The number of promoted electrons in H₂Br⁺ from density matrices under an energy cap

H₂Br⁺ lies in the yz plane, with z pointing from Br along the bisector of its two equal bonds. It has Br–H = 1.45 Å and ∠HBrH = 93°. Ĥ is the Coulomb Hamiltonian of 8 electrons (28 more are frozen) in 6 orbitals: 8a₁² 4b₂² 9a₁² 4b₁² of Hartree–Fock (RHF) in cc-pVDZ, and the 2 virtual combinations closest to the STO-3G space. Its rounded integrals define a finite-basis problem, not the continuum one. Energies are in mEh, with totals counted from E(RHF) = −2573.193 Eh. The Fock levels are 8a₁ −1392 (83% on Br), 4b₂ −926 (57% on Br), 9a₁ −861 (79% on Br), 4b₁ −753 (100% on Br), 5b₂ −44 (57% on H) and 10a₁ 24 (63% on H). Percentages are uncertified weights of orbitals on sets of like atoms and, below, of vectors in excitations i → a of the RHF determinant (only the largest are listed).

ψ is the lowest of 37 ¹A₁ states (in C₂v), and A is the number of promoted electrons, the total occupation of the orbitals that RHF leaves empty. Operators are projected on these states. Enclose ⟨A⟩ in ψ by semidefinite programs over the 135 elements of the one- and two-electron density matrices, given the electron number N, the spin S and an upper bound U on the energy. Bounds are rounded outwards. Widths are taken from the printed bounds; other table entries, intermediate steps and diagnostics use unrounded values.

The one-electron matrix of A has the rounded eigenvalues 0 (×4), 1 (×2). Filling the unrounded ones from either end with 4 pairs gives A₋ = 0 ≤ A ≤ A₊ = 4. Every state has ⟨O†O⟩ ≥ 0 for O ~ aa (D), a†a† (Q) and a†a (G), and ⟨O†O + OO†⟩ ≥ 0 for aaa (T1) and a†aa (T2). For O ~ a†a that keep its spin and spatial symmetry, the eigenstate ψ also obeys 4 Brillouin equations ⟨[Ĥ, O]⟩ = 0 (B) and, being the lowest, stability, ⟨[O†, [Ĥ, O]]⟩ ≥ 0 (St). So ⟨A⟩ lies between the extremes of A over all density matrices that pass these tests and have ⟨Ĥ⟩ ≤ U; no gap is needed. With U = −33.14, from full CI, verified dual solutions give these intervals, whose widths are in units of 0.0551, the distance from RHF's 0 to the uncertified true 0.0551:
conditions | largest block | seconds | energy ≥ | ⟨A⟩ | width
D and occupations ≤ 2 | 10 | 0.22 | −1861 | [A₋, A₊] | 73
DQ | 10 | 0.33 | −53 | [0.01, 0.22] | 3.8
DQG | 14 | 0.54 | −34.2 | [0.038, 0.080] | 0.76
DQG + B | 14 | 0.47 | −34.2 | [0.038, 0.079] | 0.74
DQG + T1 + T2 | 72 | 3.9 | −33.155 | [0.0530, 0.0574] | 0.080
DQG + T1 + T2 + B | 72 | 3.8 | −33.155 | [0.0530, 0.0573] | 0.078

B removes under 3% of the DQG width. It cannot raise the energy bound, since the relaxed set is closed under orbital rotations. T1 and T2 take the distance from that bound to U from 1.06 to 0.015, for which a square-root law predicts a width of 0.042×√(0.015/1.06) ≈ 0.0050; it is 0.0044. Keeping occupations between 0 and 2, DQG + B gives [0.036, 0.084] without D, [0.02, 0.16] without Q and [0.01, 0.22] without G.

On states of this N and S, with the squares O†O sorted by O's spin, the DQG certificates read, with rounded multipliers, A − 0.038 ⪰ 0.00802(U − Ĥ) + squares, whose mean in ψ includes 46% from singlet G, 25% from triplet G and 13% from triplet Q; and 0.080 − A ⪰ 0.0115(U − Ĥ) + squares, whose mean in ψ includes 41% from singlet G, 25% from triplet G and 19% from singlet Q. DQG's extreme one-electron density matrices (uncertified) differ most in:
element | of A | at the minimum | in ψ | at the maximum
5b₂ | 1 | 0.022 | 0.031 | 0.045
4b₂ | 0 | 1.980 | 1.971 | 1.959
9a₁–10a₁ | 0 | 0.020 | 0.027 | 0.038
10a₁ | 1 | 0.017 | 0.024 | 0.034
The minimum has |⟨[Ĥ, O]⟩| = 4.9 for the rotation of 9a₁ into 10a₁, and a violated doublet T2 condition, led by a†(5b₂) a(10a₁) a(4b₂). The maximum has |⟨[Ĥ, O]⟩| = 6.6 for the rotation of 9a₁ into 10a₁, and a violated doublet T2 condition, led by a†(5b₂) a(10a₁) a(4b₂).

Looser caps give these intervals, beside the extremes over genuine states under the same cap:
cap U | all ¹A₁ states (uncertified) | DQG | DQG + B | DQG + B + St
none | – | [A₋, A₊] | [A₋, A₊] | [A₋, 3.40]
0 (RHF) | [0.00, 0.22] | [A₋, 0.24] | [A₋, 0.24] | [A₋, 0.24]
−32.7 (CISD) | [0.043, 0.069] | [0.035, 0.084] | [0.035, 0.084] | [0.035, 0.084]
−33.14 (full CI) | [0.0533, 0.0570] | [0.038, 0.080] | [0.038, 0.079] | [0.038, 0.079]

With no cap, B and St leave 85% of DQG's interval, and B alone 100%. Every other configuration has A ≥ 1, so the RHF determinant has a weight of at least 0.9427 in ψ.